Young-diagram inequalities for an SU(3) strip with two sites, one triangle and one square per cell

For each n ∈ ℤ, the sites aₙ and bₙ have three states (colours), P swaps two sites, and

H = Σₙ [P(aₙ, bₙ) + 2 [P(aₙ, aₙ₊₁) + P(aₙ, aₙ₊₂)] + P(bₙ, bₙ₊₁)].

Bound the ground-state energy per cell, e, in exact rationals.

Bounds are rounded outwards (lower ones down, upper ones up), but values after ≈ are rounded to the nearest. The gap and percentages come from the printed bounds.

Averaged over n, let x = ⟨P(aₙ, bₙ)⟩, y = ⟨P(aₙ, aₙ₊₁)⟩, z = ⟨P(aₙ, aₙ₊₂)⟩ and u = ⟨P(bₙ, bₙ₊₁)⟩, so that e = x + 2y + 2z + u. A block here is two groups of sites, with one coupling inside each and one between them. The sum P(A) of all swaps in a group equals Σ(column − row) over the boxes of its Young diagram, which has at most three rows and is written by row lengths. The swaps across are P(A; B) = P(A ∪ B) − P(A) − P(B), and α⊗β → γ gives the diagrams of A, B and A ∪ B. A block's lowest level is a linear inequality on the means, and a linear program combines these.

Single bonds give x ≥ −1, y ≥ −1, z ≥ −1 and u ≥ −1, so e ≥ −1 − 2 − 2 − 1 = −6. Such blocks of three gain nothing in x, y, z and u alone.

Blocks of four sites:
- P(a₁, b₂; b₁, a₂) is least for [11]⊗[2] → [211], at −2 + 1 − 1 = −2, tied with [2]⊗[11] → [211] and [2]⊗[2] → [22], so 2x + y + u ≥ −2 (the last optimum had −4).
- P(a₁, b₃, a₅; a₃) is least for [21]⊗[1] → [211], at −2 − 0 = −2, so x + 2z ≥ −2 (was −3).
- P(b₁, a₂, b₃; b₂) is least for [21]⊗[1] → [211], at −2 − 0 = −2, so x + 2u ≥ −2 (was −3).
- P(a₁, a₄; a₂, a₃) is least for [11]⊗[2] → [211], at −2 + 1 − 1 = −2, tied with [2]⊗[11] → [211] and [2]⊗[2] → [22], so y + z ≥ −1 (was −2).
Then e = (1/4)(2x + y + u) + (1/8)(x + 2z) + (3/8)(x + 2u) + (7/4)(y + z) ≥ −1/2 − 1/4 − 3/4 − 7/4 = −13/4 = −3.25. An optimal point is x = −1/2, y = −1/4, z = −3/4, u = −3/4.

Blocks of five sites:
- P(a₁, a₂, b₃, a₅; a₃) is least for [22]⊗[1] → [221], at −2 − 0 = −2, tied with [31]⊗[1] → [311], so x + y + 2z ≥ −2 (was −9/4).
Then e = (1/5)(x + y + 2z) + (1/5)(2x + y + u) + (2/5)(x + 2u) + (8/5)(y + z) ≥ −2/5 − 2/5 − 4/5 − 8/5 = −16/5 = −3.2. An optimal point is x = −2/5, y = −2/5, z = −3/5, u = −4/5.

Blocks of six sites:
- P(a₁, a₂, b₃, a₄, a₅; a₃) is least for [32]⊗[1] → [321], at 0 − 2 = −2, tied with [41]⊗[1] → [411], so x + 2y + 2z ≥ −2 (was −12/5).
Then e = (1/2)(x + 2y + 2z) + (1/2)(x + 2u) + (y + z) ≥ −1 − 1 − 1 = −3. An optimal point is x = 0, y = −4/5, z = −1/5, u = −1.

Bring in the uncoupled p = ⟨P(bₙ, bₙ₊₂)⟩, which must cancel in the end:
- P(b₁, b₄; b₂, b₃) is least for [11]⊗[2] → [211], at −2 + 1 − 1 = −2, tied with [2]⊗[11] → [211] and [2]⊗[2] → [22], so u + p ≥ −1.
- 2P(b₁, b₃; b₂) − P(b₁, b₃) is least for [11]⊗[1] → [111], at 2(−3 + 1) − (−1) = −3, tied with [2]⊗[1] → [21], so 4u − p ≥ −3.
Then e = (x + 2y + 2z) + (1/5)(u + p) + (1/5)(4u − p) ≥ −2 − 1/5 − 3/5 = −14/5 = −2.8. An optimal point is x = 0, y = 0, z = −1, u = −4/5, p = −1/5.

All two-group blocks of up to six among nine consecutive sites (ordered a₁, b₁, a₂, …), with 13 unknowns, stay at −14/5. The uncoupled p was picked with hindsight, by trying subsets of the means in this program's certificate.

From above, take products of antisymmetrized blocks. A swap is −1 inside one, and between blocks its mean is the chance of equal colours. Periods of 1, 2, 3 and 4 cells were searched.
- Single sites, repeated every three cells: give colour 1 to a₁, b₃, colour 2 to b₁, a₂ and colour 3 to b₂, a₃. Then x = 0, y = 0, z = 0 and u = 0, so e ≤ 0.
- Pairs, repeated every three cells: antisymmetrize a₂a₃ in colours {1, 2} and b₂b₃ in colours {2, 3}; give colour 1 to b₁ and colour 3 to a₁. Then x = (0 + 2×1/4)/3 = 1/6, y = (2×0 − 1)/3 = −1/3, z = (2×0 + 1/2)/3 = 1/6 and u = (2×0 − 1)/3 = −1/3, so e ≤ −1/2 = −0.5.
- Up to three sites, repeated every three cells: antisymmetrize a₁a₂a₃ in a singlet and b₁b₂b₃ in a singlet. Then x = 1/3, y = (−2×1 + 1/3)/3 = −5/9, z = (−1 + 2×1/3)/3 = −1/9 and u = (−2×1 + 1/3)/3 = −5/9, so e ≤ −14/9 ≈ −1.5556.

Numerically, weighted clusters of 9 sites certify e ≥ −2.656 (1 s), and a matrix-product state of bond dimension 32 certifies e ≤ −2.016 (4 s). The gap between the rational bounds −14/5 and −14/9 is 56/45, about 31% of the best upper bound's depth below the infinite-temperature energy of 2.

The matrix-product state has x = 0.019, y = −0.496, z = −0.209, u = −0.626 and p = 0.092 (uncertified).

With coupling J on the x and u bonds, e = Jx + 2y + 2z + Ju. Leaving out the uncoupled pairs, the inequalities above give:

J | optimal x, y, z, u | e ≥
0 to 2 | 0, −4/5, −1/5, −1 | −2 − J
2 to 8 | −2/3, 0, −2/3, −2/3 | −4/3 − (4/3)J